Diffusion coefficient of an exclusion process with neighbour-dependent hopping

Each site of an infinite chain is empty (0) or holds a particle (1). Strings of adjacent sites change at these rates:
0100 ⇌ 0010: 4 both ways
1100 ⇌ 1010: 1 both ways
1101 ⇌ 1011: 4 both ways
In equilibrium the sites are independent, and 0, 1 have probabilities 1/4, 3/4. Particles are conserved, so there is no gap: if nothing else is conserved, hydrodynamics predicts that a wave of small wave number k relaxes at the rate Dk². Bound the Green–Kubo coefficient D.

Bounds are rounded outwards (lower ones down, upper ones up). Percentages come from the printed bounds, and the one after “at least” is rounded down.

The density is 3/4, and the particle number's variance per site is χ = 3/16. By the Varadhan–Spohn formula, Dχ is the infimum of ΣPc(d + δG)². The sum is over the forward moves, of probability P, rate c and particle displacement d, and δG is the change in any weighted count G of local patterns. G = 0 gives Dχ ≤ (3/256)(4) + (9/256) + (27/256)(4) = 129/256, so D ≤ 43/16.

Upper bounds. Let N count a pattern, with * for any site. Scaling one count optimally removes b²/A, where b = ΣPc·d·δG and A = ΣPc·δG². For G = N(1*11) − N(11*1), the flux Pc, in units of 1/65536, splits by (d, δG) as (1, −1): 945, (1, 0): 26166, (1, 1): 4833, (1, 2): 1080. The best distinct gains from a pattern of up to 4 sites that contains no 0, alone or less its mirror image:
G | b | A | D ≤
N(11) | −9/256 | 9/256 | 2.500
N(1*1) | 9/256 | 459/2048 | 2.659
N(111) | −27/1024 | 189/1024 | 2.668
N(1*11) | 189/4096 | 1539/8192 | 2.628
N(11*1) | −189/4096 | 729/4096 | 2.624
N(1*11) − N(11*1) | 189/2048 | 0.1541 | 2.393
Together, N(1*11) − N(11*1) and N(11) have A = [[5049,432], [432,1152]]/32768 and b = (189/2048, −9/256). The weights −A⁻¹b = (−128/181, 229/181) remove b·A⁻¹b, and give D ≤ 2.103.

Lower bounds. Take other reversible rates a, of either sign, on the same moves, such that forward minus backward rates in a window equal h(window less its last site) − h(window less its first). Then ΣPa·δG = 0 for every G, and Cauchy–Schwarz gives Dχ ≥ (ΣPad)²/Σ(Pa²/c).
With each rule padded to 4 sites, take a = −1 for 0100→0010, 1 for 1101→1011, and otherwise 0. Then h = −[*1*] + [*11] − [1*1] + [11*], where brackets test a pattern. So Dχ ≥ (3/32)²/(15/512), and D ≥ 8/5.

Optimizing over all patterns, or all such rates, within a window:
sites | independent choices of a | D ≥ | D ≤ | seconds
2 | – | – | 2.500 | 0.01
3 | – | – | 2.500 | <0.01
4 | 1 | 1.600 | 2.098 | <0.01
5 | – | – | 2.011 | 0.01
6 | 1 | 1.600 | 1.936 | 0.03
7 | – | – | 1.899 | 0.1
8 | 3 | 1.643 | 1.871 | 0.6
10 | 11 | 1.679 | – | 1

So 1.679 ≤ D ≤ 1.871, a width of 10% of the upper bound. The uncorrelated estimate G = 0 is too high by at least 43%. With the same rates at other densities (a on 8 sites, G on 7):
density | bound from G = 0 | D ≥ | D ≤
1/4 | 2.688 | 1.643 | 1.899
1/2 | 2.250 | none | 0.8103
9/10 | 3.370 | 3.135 | 3.162
27/28 | 3.759 | 3.706 | 3.709